Four strictly correlated electrons in a dot of 16 squares

In the continuous plane, the density ρ is constant on unit squares, listed with their lowest corners: A (1,0) 0.2, B (2,0) 0.1, C (3,0) 0.3, D (1,1) 0.2, E (2,1) 0.1, F (3,1) 0.4, G (0,2) 0.4, H (1,2) 0.2, J (2,2) 0.1, K (3,2) 0.4, L (0,3) 0.4, M (1,3) 0.2, P (2,3) 0.1, Q (3,3) 0.4, R (4,3) 0.3, Y (1,4) 0.2. Pairs at distance d repel with w = 1/d. V is the least mean repulsion of any plan, a joint distribution of the 4 positions with density ρ.

Bounds on V are rounded outwards (lower ones down, upper ones up). Gaps come from the printed numbers.

With ∫rρ = (9.5, 9.9) and ∫r²ρ ≈ 59.87, the mean d² of a pair is at most (2/3)(59.87 − 188.26/4) ≈ 8.54, which would need a fixed centre of mass. As w is falling and convex in d², V ≥ 2.053.

A plan on cell centres becomes a continuous one, with the same distances, when all particles slide together across their cells. This one gives V ≤ 2.397:
probability | cells | d² | repulsion, rounded
0.1 | AFLQ | 5, 10, 13, 13, 4, 9 | 0.447 + 0.316 + 0.277 + 0.277 + 0.500 + 0.333 = 2.150
0.1 | AKMR | 8, 9, 18, 5, 2, 9 | 0.354 + 0.333 + 0.236 + 0.447 + 0.707 + 0.333 = 2.410
0.1 | BGKY | 8, 5, 17, 9, 5, 8 | 0.354 + 0.447 + 0.243 + 0.333 + 0.447 + 0.354 = 2.178
0.1 | CGJR | 13, 5, 10, 4, 17, 5 | 0.277 + 0.447 + 0.316 + 0.500 + 0.243 + 0.447 = 2.230
0.1 | CGKM | 13, 4, 13, 9, 2, 5 | 0.277 + 0.500 + 0.277 + 0.333 + 0.707 + 0.447 = 2.541
0.1 | CHKY | 8, 4, 20, 4, 4, 8 | 0.354 + 0.500 + 0.224 + 0.500 + 0.500 + 0.354 = 2.432
0.2 | DFLQ | 4, 5, 8, 13, 4, 9 | 0.500 + 0.447 + 0.354 + 0.277 + 0.500 + 0.333 = 2.411
0.1 | EGPR | 5, 4, 8, 5, 17, 4 | 0.447 + 0.500 + 0.354 + 0.447 + 0.243 + 0.500 = 2.491
0.1 | FHLQ | 5, 13, 4, 2, 5, 9 | 0.447 + 0.277 + 0.500 + 0.707 + 0.447 + 0.333 = 2.711

For a lower bound, take any plan and round each coordinate up or down at random, independently and without bias, to a mesh of spacing h. That adds a variance of h²/6 on average, so if w″ ≤ κ the repulsion rises by at most κh²/6 for each pair and axis, or 2κh² in all. Lowering 1/d to (3c² − d²)/(2c³) for d < c makes κ = 2/c³. Whatever the plan, each cell's weight goes equally to its corners, giving node occupations m. So for any potential u on the nodes, the rounded plan costs at least the mesh bound, Σmu + min(repulsion − Σu), minimized over all their configurations. For h = 1 and c = 2.6, with an optimal u rounded:
y = 0, x = 1, 2, 3, 4: m = 0.05, 0.075, 0.1, 0.075; u = 0.037, 0.115, 0.11, 0.04
y = 1, x = 1, 2, 3, 4: m = 0.1, 0.15, 0.225, 0.175; u = 0.243, 0.382, 0.372, 0.237
y = 2, x = 0, 1, 2, 3, 4: m = 0.1, 0.2, 0.15, 0.25, 0.2; u = 0.143, 0.397, 0.54, 0.523, 0.356
y = 3, x = 0, 1, 2, 3, 4, 5: m = 0.2, 0.3, 0.15, 0.25, 0.275, 0.075; u = 0.168, 0.4, 0.541, 0.504, 0.345, 0.089
y = 4, x = 0, 1, 2, 3, 4, 5: m = 0.1, 0.2, 0.125, 0.125, 0.175, 0.075; u = 0.082, 0.265, 0.379, 0.332, 0.175, 0
y = 5, x = 1, 2: m = 0.05, 0.05; u = 0.037, 0.106
Rounded down, Σmu is 1.2580 and the minimum is 0.8583, with particles at (0, 2), (3, 2), (3, 2) and (2, 5).

Finer meshes, with upper bounds from sliding plans across cells of side h (the best of which stands for V in gap/V), give
h | nodes | c | mesh bound | 2κh², rounded up | V ≥ | V ≤ | gap/V | time
1 | 27 | 2.6 | 2.116 | 0.228 | 1.888 | 2.397 | 22% | 0.05 s
1/2 | 85 | 2.3 | 2.213 | 0.083 | 2.130 | 2.304 | 7.6% | 1 s

Averages over the finest plan (uncertified):
one electron in | the others' centre | nearest neighbour
A, around (1.5, 0.5) | (2.7, 3.0) | 2.4
B, around (2.5, 0.5) | (2.3, 3.0) | 2.3
C, around (3.5, 0.5) | (2.0, 3.1) | 2.3
D, around (1.5, 1.5) | (2.6, 2.9) | 2.1
E, around (2.5, 1.5) | (2.4, 2.9) | 2.0
F, around (3.5, 1.5) | (2.0, 2.8) | 2.1
G, around (0.5, 2.5) | (3.0, 2.5) | 2.1
H, around (1.5, 2.5) | (2.6, 2.5) | 2.0
J, around (2.5, 2.5) | (2.7, 2.3) | 2.0
K, around (3.5, 2.5) | (1.9, 2.5) | 2.0
L, around (0.5, 3.5) | (3.0, 2.1) | 2.3
M, around (1.5, 3.5) | (2.7, 2.2) | 2.2
P, around (2.5, 3.5) | (2.3, 2.0) | 2.0
Q, around (3.5, 3.5) | (2.0, 2.1) | 2.1
R, around (4.5, 3.5) | (1.9, 2.2) | 2.1
Y, around (1.5, 4.5) | (2.5, 2.0) | 2.2